A donor off centre in a square quantum well

An electron between hard walls at z = 0 and 0.5 has H = ½p² − 1/r, with r measured from z = 0.1875 on the axis, in effective atomic units. In the continuum, enclose E, the lowest level with L_z = 0, measured from 2π².

Bounds are rounded outwards (lower ones down, upper ones up), with the costs Δ rounded down, and θ and the lowest K up. Percentages come from the printed bounds, and the one after “at most” is rounded up.

With ρ the distance in the plane, 1/r ≤ 1/ρ gives the two-dimensional level n = 1/2, E ≥ −2.

Subband n is sin(nπz/0.5). The next six subbands, 2, 3, 4, 5, 6 and 7, cost 3, 8, 15, 24, 35 and 48 times 2π² more than the lowest, or at least Δ = 59.2, 157, 296, 473, 690 and 947. Hydrogen's ground state gives ⟨1/r⟩ ≤ √(2⟨K⟩) for the whole kinetic energy K. The ratio of that bound to K's excess over the threshold falls as K grows. So in the higher subbands it is greatest at their lowest K, about 79, where it's √158/59.2 ≤ θ = 0.22. So 0.78Δ is left after the attraction. Let V(ρ) be the elements of 1/r from the lowest subband, with V₁ the diagonal one. Keeping that subband alone, the planar well of depth V₁ bounds E from above. Completing a square with each higher subband's remaining cost gives the deeper well W = V₁ + ΣV²/(0.78Δ), which bounds it from below. The table shows three of the V. Its W sums five, unrounded, and charges the rest of the variance to the sixth Δ.
ρ | 1/ρ | V₁ | V to 2 | V to 3 | V to 4 | variance of 1/r | W | 0.85/ρ + 0.32
0.02 | 50.0 | 17.4 | 7.5 | −4.6 | −7.1 | 170 | 19.1 | 42.8
0.03 | 33.3 | 14.8 | 5.6 | −3.5 | −4.8 | 78 | 15.7 | 28.7
0.05 | 20.0 | 11.5 | 3.5 | −2.3 | −2.4 | 25 | 11.9 | 17.3
0.09 | 11.1 | 8.15 | 1.7 | −1.2 | −0.80 | 5.0 | 8.23 | 9.76
0.1 | 10.0 | 7.60 | 1.5 | −1.0 | −0.62 | 3.6 | 7.65 | 8.82
0.2 | 5.00 | 4.49 | 0.40 | −0.31 | −0.069 | 0.26 | 4.49 | 4.57
0.4 | 2.50 | 2.42 | 0.073 | −0.060 | −8.0e-4 | 0.0090 | 2.42 | 2.45
0.6 | 1.67 | 1.64 | 0.024 | −0.020 | 8.5e-4 | 9.7e-4 | 1.64 | 1.74
1 | 1.00 | 0.994 | 0.0054 | −0.0046 | 3.4e-4 | 5.1e-5 | 0.994 | 1.17
2 | 0.500 | 0.499 | 7.0e-4 | −5.9e-4 | 5.3e-5 | 8.5e-7 | 0.499 | 0.745
The last column is proved to exceed W, so E ≥ −0.32 − 0.85²/(2·0.5²) ≥ −1.77. The mean squared separation along z is 0.25·(19/192 − 0.5/π²) ≈ 0.01207, so far out V₁ ≈ 1/ρ − 0.00604/ρ³.

Fine staircases put V₁'s level between −1.3670 and −1.3624, so E ≤ −1.3624. All the V² add up to the variance of 1/r in the lowest subband, so W's sum can stop after a few terms, with the remainder charged to the next Δ:
terms | next Δ | lower | gap/binding | seconds
0 | 59.2 | −1.4002 | 2.8% | 0.6
1 | 157 | −1.3860 | 1.7% | 0.7
2 | 296 | −1.3829 | 1.5% | 0.7
3 | 473 | −1.3821 | 1.4% | 0.7
5 | 947 | −1.3815 | 1.4% | 0.7
So one subband misses at most 1.5% of the binding energy, which is taken at the upper bound. The staircases' own error is 24% of the last gap.

The one-subband state has ⟨ρ⟩ ≈ 0.666 and ⟨V₁⟩ ≈ 2.38, and ⟨V²⟩/Δ is 0.48/59.2 ≈ 0.0081 for 2, 0.20/157 ≈ 0.0013 for 3, 0.32/296 ≈ 0.0011 for 4, 0.020/473 ≈ 4.2e-5 for 5 and 0.074/690 ≈ 1.1e-4 for 6 (uncertified).

Scaling the whole geometry, with each E measured from its own subband:
width | θ | lower | upper | gap/binding
0.15 | 0.064 | −1.71203 | −1.70782 | 0.25%
0.3 | 0.13 | −1.53827 | −1.52880 | 0.62%
0.4 | 0.18 | −1.4522 | −1.4382 | 0.97%
0.5 | 0.22 | −1.3815 | −1.3624 | 1.4%
0.6 | 0.26 | −1.3225 | −1.2975 | 1.9%